Boundary terms in a cluster bound for the Hubbard model with exchange on a chain with triangles, pentagons and four sites per cell at n = 1

Spin-½ electrons move on an infinite one-dimensional lattice with sites A, B, C and D in each cell. Each cell's bonds, with the far end's cell offset in brackets, are of five types:
  α: A–C
  β: A–D
  γ: B–D, D–B(1)
  δ: C–D
  ζ: A–A(1)
Coordination numbers are 4 for A and D, and 2 for B and C.

  H = Σ_bonds [−t T_ij + J S_i·S_j] + Σ_sites U d_i,

with T_ij = Σ_σ (c†_iσ c_jσ + h.c.), n_i = n_i↑ + n_i↓, d_i = n_i↑ n_i↓ and S_i the spin at i. Here t = 1, J = −1 and U = 6. There is n = 1 electron per site, and e is the ground-state energy per site.

Take the cluster A0 C0 D0 A1 B1 D1, with sites numbered 1 to 6 in that order. Sites are named by position, so B1 is site B of cell 1. Which equalities between the means of equivalent operators raise its lower bound on e most, starting from equal weights?

Bounds are rounded outwards (lower ones down, upper ones up), and a tiny safety margin can shift even round values. Gaps and percentages come from the printed numbers.

Averaging a ground state over the lattice's symmetries keeps its energy and gives equivalent terms equal means. So if a cluster operator h has the same total coefficient, for each type of term, as one cell of H − μ Σ n_i, then 4e − 4μ = ⟨h⟩, which is at least the lowest level λ of h over all sectors of particle number and Sᶻ. Each bound has its own best μ, and a cluster's means refer to a mixture of the lowest states of h with the right density. The cluster has the bonds α 12, β 13 46, γ 35 56, δ 23, ζ 14. Equal weights give
  h = −(T_12 + T_14 + T_23 + T_35 + T_56) − 0.5(T_13 + T_46) + 3(d_1 + d_3 + d_4 + d_6) + 6(d_2 + d_5) − (S_1·S_2 + S_1·S_4 + S_2·S_3 + S_3·S_5 + S_5·S_6) − 0.5(S_1·S_3 + S_4·S_6) − μ[0.5(n_1 + n_3 + n_4 + n_6) + (n_2 + n_5)],
and e ≥ −0.4146 at μ ≈ 3.14. The largest sector has 400 states. Some of the means that should agree are (uncertified)
  d_3 0.142, d_6 0.109;
  T_13 0.314, T_46 0.729;
  S_1·S_3 0.045, S_4·S_6 −0.081;
  T_35 1.247, T_56 1.041;
  S_3·S_5 −0.354, S_5·S_6 −0.238;
  n_1 1.001, n_4 1.041;
  n_3 0.970, n_6 0.988.

Upper bounds come from trial states. Uncorrelated sites, filled at random so as to minimize just the on-site terms, have energy 0. A Hartree–Fock state (local spins up to 0.50, a net spin of 0.50 per site) gives e ≤ −0.3749. A matrix-product state of bond dimension 1 gives e ≤ −0.3749, with Sᶻ = 2 per cell. A gap is the distance from a lower bound to −0.3749, relative to the energy 0.3749 gained over the uncorrelated sites.

If operators F and G are equivalent in the lattice, a multiple of F − G may be added to h, and the best one forces ⟨F⟩ = ⟨G⟩. We write X_ij = Σ_σ (c†_iσ c_jσ + h.c.) n_i,−σ. For the five types of operator whose means disagree most, among simple ones on up to three orbitals, imposing just the most violated relation gives
  n_5 T_46 − n_5 T_13, with mean 0.430: e ≥ −0.4088;
  n_3 T_16 − n_6 T_34, with mean 0.421: e ≥ −0.4114;
  T_46 − T_13, with mean 0.415: e ≥ −0.4092;
  n_3 T_46 − n_6 T_13, with mean 0.416: e ≥ −0.4090;
  n_5 T_16 − n_5 T_34, with mean 0.390: e ≥ −0.4118.
Each step below makes such trials and keeps the best, reoptimizing all coefficients. An arrow is a translation, and ~ another symmetry.
step | F | G | their sites | ⟨F⟩, ⟨G⟩ before | both after | lower bound | its rise as a share of the starting gap
1 | n_5 T_46 | n_5 T_13 | B1 A1 D1 ~ B1 A0 D0 | 0.785, 0.355 | 0.449 | −0.4088 | 15%
2 | n_6 T_35 | n_3 T_56 | D1 D0 B1 ~ D0 B1 D1 | 0.807, 0.598 | 0.554 | −0.4083 | 1.3%
3 | n_3 T_15 | n_6 T_45 | D0 A0 B1 ~ D1 A1 B1 | −0.080, −0.162 | −0.117 | −0.4079 | 1.0%
4 | n_3 T_45 | n_6 T_15 | D0 A1 B1 ~ D1 A0 B1 | −0.016, −0.073 | −0.017 | −0.4069 | 2.5%
5 | n_5 d_3 | n_5 d_6 | B1 D0 ~ B1 D1 | 0.059, 0.023 | 0.026 | −0.4043 | 6.5%
6 | n_5 S_3·S_4 | n_5 S_1·S_6 | B1 D0 A1 ~ B1 A0 D1 | −0.042, −0.072 | −0.056 | −0.4042 | 0.3%
7 | n_4 T_56 | n_1 T_35 | A1 B1 D1 ~ A0 D0 B1 | 0.111, 0.093 | 0.042 | −0.4039 | 0.8%
8 | X_14 | X_41 | A0 A1 ~ A1 A0 | 0.786, 0.764 | 0.776 | −0.4039 | 0%
9 | n_3 S_1·S_5 | n_6 S_4·S_5 | D0 A0 B1 ~ D1 A1 B1 | 0.029, 0.017 | 0.024 | −0.4039 | 0%

At step 5 the largest mismatch, 0.058 between X_31 and X_64, would have gained 0.0007, against 0.0026 for the one kept. Steps 1, 2, 3, 4, 5, 6, 7, 8 and 9 bring in operators that h did not contain. Rounded to three decimals, the final certificate, at μ = 2.442, adds to h
  0.119(n_5 T_46 − n_5 T_13) + 0.163(n_6 T_35 − n_3 T_56) + 0.033(n_3 T_15 − n_6 T_45) + 0.033(n_3 T_45 − n_6 T_15) + 0.825(n_5 d_3 − n_5 d_6) + 0.049(n_5 S_3·S_4 − n_5 S_1·S_6) + 0.13(n_4 T_56 − n_1 T_35) + 0.015(X_14 − X_41) + 0.012(n_3 S_1·S_5 − n_6 S_4·S_5).
With 0, 1, 2, … electrons the lowest levels are about 0.00, −3.88, −7.15, −9.30, −10.72, −11.384, −11.383, −10.77, −9.60, −7.51, −4.55, −0.46, 4.46. The proved minimum gives e ≥ [−11.3839 + 2.442 × 4]/4 ≥ −0.4040. A separate certificate, not shown, has less rounded coefficients, and its own minimum over all particle numbers gives −0.4039.

Optimizing the weights of H's terms imposes 8 relations and gives −0.4035. Whole families, with P_ij = c†_i↑ c†_i↓ c_j↓ c_j↑ + h.c., Y_ij = Σ_σ (c†_iσ c_jσ + h.c.)(n_i,−σ − n_j,−σ)², S_ij = ½ c†_i σ c_j + h.c. (σ being the Pauli matrices) and R_kij = c†_k↑ c†_k↓ (c_i↓ c_j↑ + c_j↓ c_i↑) + h.c., add to that:
family | more relations | lower bound | share of that gap closed
+ n_k T_ij | 14 | −0.4032 | 1.0%
+ S_k·S_ij | 14 | −0.4032 | 1.0%
+ R_kij | 14 | −0.4032 | 1.0%
+ n_i d_j | 10 | −0.4033 | 0.7%
+ X_ij | 10 | −0.4033 | 0.7%
+ Y_ij | 4 | −0.4033 | 0.7%
+ n_i n_j | 4 | −0.4033 | 0.7%
+ n_k n_i n_j | 4 | −0.4033 | 0.7%
+ d_k T_ij | 14 | −0.4033 | 0.7%
+ d_k S_i·S_j | 14 | −0.4033 | 0.7%
+ P_ij | 4 | −0.4034 | 0.3%
+ n_k S_i·S_j | 14 | −0.4034 | 0.3%
+ T_ij | 2 | −0.4034 | 0.3%
+ the families on up to two orbitals together | 40 | −0.4032 | 1.0%
+ the families on up to three orbitals together | 128 | −0.4031 | 1.4%
The first eight families' largest mismatches at the optimized weights are n_1 T_34 −0.016 against n_4 T_16 −0.040; S_1·S_56 0.011 against S_4·S_35 0.003; R_413 0.030 against R_146 0.022; n_1 d_6 0.016 against n_4 d_3 0.014; X_34 0.206 against X_61 0.194; Y_34 0.063 against Y_16 0.046; n_1 n_6 0.985 against n_3 n_4 0.983; n_1 n_3 n_6 0.982 against n_3 n_4 n_6 0.979.
The families S_i·S_j and d_i d_j, with six relations in all, gain next to nothing alone and have no row. The last row took 29 s from a warm start, and the nine chosen relations reach 93% of its gain over their starting point.

The gap 0.0282 of the best bound splits among the terms of H by the difference of their uncertified means:
term | coefficient per site | mean in the bound | in the best trial state | part of the gap
d_i on A | 1.5 | 0.1232 | 0.0000 | −0.185
d_i on B | 1.5 | 0.0041 | 0.0000 | −0.006
d_i on C | 1.5 | 0.0200 | 0.0000 | −0.030
d_i on D | 1.5 | 0.0213 | 0.0000 | −0.032
T_ij on α bonds | −0.25 | 0.2871 | 0.0000 | 0.072
S_i·S_j on α bonds | −0.25 | 0.0926 | 0.2500 | −0.039
T_ij on β bonds | −0.25 | 0.2452 | 0.0000 | 0.061
S_i·S_j on β bonds | −0.25 | 0.0891 | 0.2500 | −0.040
T_ij on γ bonds | −0.5 | 0.0342 | 0.0000 | 0.017
S_i·S_j on γ bonds | −0.5 | 0.2308 | 0.2500 | −0.010
T_ij on δ bonds | −0.25 | 0.0248 | 0.0000 | 0.006
S_i·S_j on δ bonds | −0.25 | 0.2322 | 0.2500 | −0.004
T_ij on ζ bonds | −0.25 | 1.5789 | 0.0000 | 0.395
S_i·S_j on ζ bonds | −0.25 | −0.4572 | 0.2500 | −0.177

Result: −0.4031 ≤ e ≤ −0.3749, a gap of 7.5%. The lower bound comes from adding the families on up to three orbitals together, by a separate certificate that is not shown.